A particle on the complete bipartite graph of 2 + 3 sites with three leads

A particle hops with amplitude −1 along the bonds 1–3, 1–4, 1–5, 2–3, 2–4, 2–5, and along semi-infinite chains: two at site 2 and one at site 3. The graph's sites have energies ε, and the chains' sites 0. Is the bottom of the spectrum, E₀, a bound state below the band edge −2?
  (a) ε = (1, 0, 0, 0, 0)
  (b) ε = (1, 0, 0, 1, 0)
  (c) ε = (0, 0, 0, 1, −1)
  (d) ε = (0, 0, 0, −1, 0)

Bounds are rounded outwards (lower ones down, upper ones up). Percentages come from the rounded numbers as printed.

(a) No hopping is positive, so for any positive ψ, H minus the ratios Hψ/ψ is a sum of squares. The least ratio is therefore a lower bound, even if ψ is not normalizable. Let ψ change by a factor x with each step out along a chain, where the ratio is then −x − 1/x. With x = 5/11 and ψ = (13, 27, 18, 15, 15), Hψ on the graph is
  13 − 18 − 15 − 15 = −35, −18 − 15 − 15 − 270/11 = −798/11, −13 − 27 − 90/11 = −530/11, −13 − 27 = −40, −13 − 27 = −40
The least ratio is −35/13 there and −146/55 outside, so E₀ ≥ −35/13 ≥ −2.6924.

For an upper bound, take x = 4/9 and ψ = (4, 9, 6, 5, 5). A chain at site i has the amplitudes ψᵢx, ψᵢx², …, which add ψᵢ²x²/(1 − x²) to the squared norm and −2ψᵢ²x/(1 − x²) to the energy. Over the chains Σψᵢ² = 198, so ⟨H⟩ = [−2(24 + 20 + 20 + 54 + 45 + 45) + 16 − 198·(72/65)]/[183 + 198·(16/65)] ≤ −2.6725. As that is below −2, the particle binds.

Hence −2.6924 ≤ E₀ ≤ −2.6725, a gap of 3.0% of the trial state's binding energy (2.6725 − 2 = 0.6725). Numerically (uncertified) E₀ ≈ −2.6746, so the lower bound has 89% of the slack.

(b) With x = 5/11 and ψ = (14, 29, 20, 12, 17), Hψ is
  14 − 20 − 12 − 17 = −35, −20 − 12 − 17 − 290/11 = −829/11, −14 − 29 − 100/11 = −573/11, 12 − 14 − 29 = −31, −14 − 29 = −43
The least ratio is −573/220 there and −146/55 outside, so E₀ ≥ −146/55 ≥ −2.6546.

For an upper bound, take x = 1/2 and ψ = (4, 9, 6, 4, 5). Over the chains Σψᵢ² = 198, so ⟨H⟩ = [−2(24 + 16 + 20 + 54 + 36 + 45) + 16 + 16 − 198·(4/3)]/[174 + 198·(1/3)] = −311/120 ≤ −2.5916. As that is below −2, the particle binds.

Hence −2.6546 ≤ E₀ ≤ −2.5916, a gap of 11% of the trial state's binding energy (2.5916 − 2 = 0.5916). Numerically E₀ ≈ −2.5963, so the lower bound has 93% of the slack.

(c) With x = 2/5 and ψ = (8, 11, 8, 5, 10), Hψ is
  −8 − 5 − 10 = −23, −8 − 5 − 10 − 44/5 = −159/5, −8 − 11 − 16/5 = −111/5, 5 − 8 − 11 = −14, −10 − 8 − 11 = −29
The least ratio is −29/10 there and −29/10 outside, so E₀ ≥ −29/10 = −2.9.

For an upper bound, take x = 2/5 and ψ = (5, 7, 5, 3, 6). Over the chains Σψᵢ² = 123, so ⟨H⟩ = [−2(25 + 15 + 30 + 35 + 21 + 42) + 9 − 36 − 123·(20/21)]/[144 + 123·(4/21)] = −3361/1172 ≤ −2.8677. As that is below −2, the particle binds.

Hence −2.9 ≤ E₀ ≤ −2.8677, a gap of 3.7% of the trial state's binding energy (2.8677 − 2 = 0.8677). Numerically E₀ ≈ −2.8702, so the lower bound has 92% of the slack.

(d) With x = 2/5 and ψ = (21, 28, 19, 25, 17), Hψ is
  −19 − 25 − 17 = −61, −19 − 25 − 17 − 112/5 = −417/5, −21 − 28 − 38/5 = −283/5, −25 − 21 − 28 = −74, −21 − 28 = −49
The least ratio is −283/95 there and −29/10 outside, so E₀ ≥ −283/95 ≥ −2.9790.

For an upper bound, take x = 2/5 and ψ = (5, 7, 5, 6, 4). Over the chains Σψᵢ² = 123, so ⟨H⟩ = [−2(25 + 30 + 20 + 35 + 42 + 28) − 36 − 123·(20/21)]/[151 + 123·(4/21)] = −3592/1221 ≤ −2.9418. As that is below −2, the particle binds.

Hence −2.9790 ≤ E₀ ≤ −2.9418, a gap of 3.9% of the trial state's binding energy (2.9418 − 2 = 0.9418). Numerically E₀ ≈ −2.9439, so the lower bound has 94% of the slack.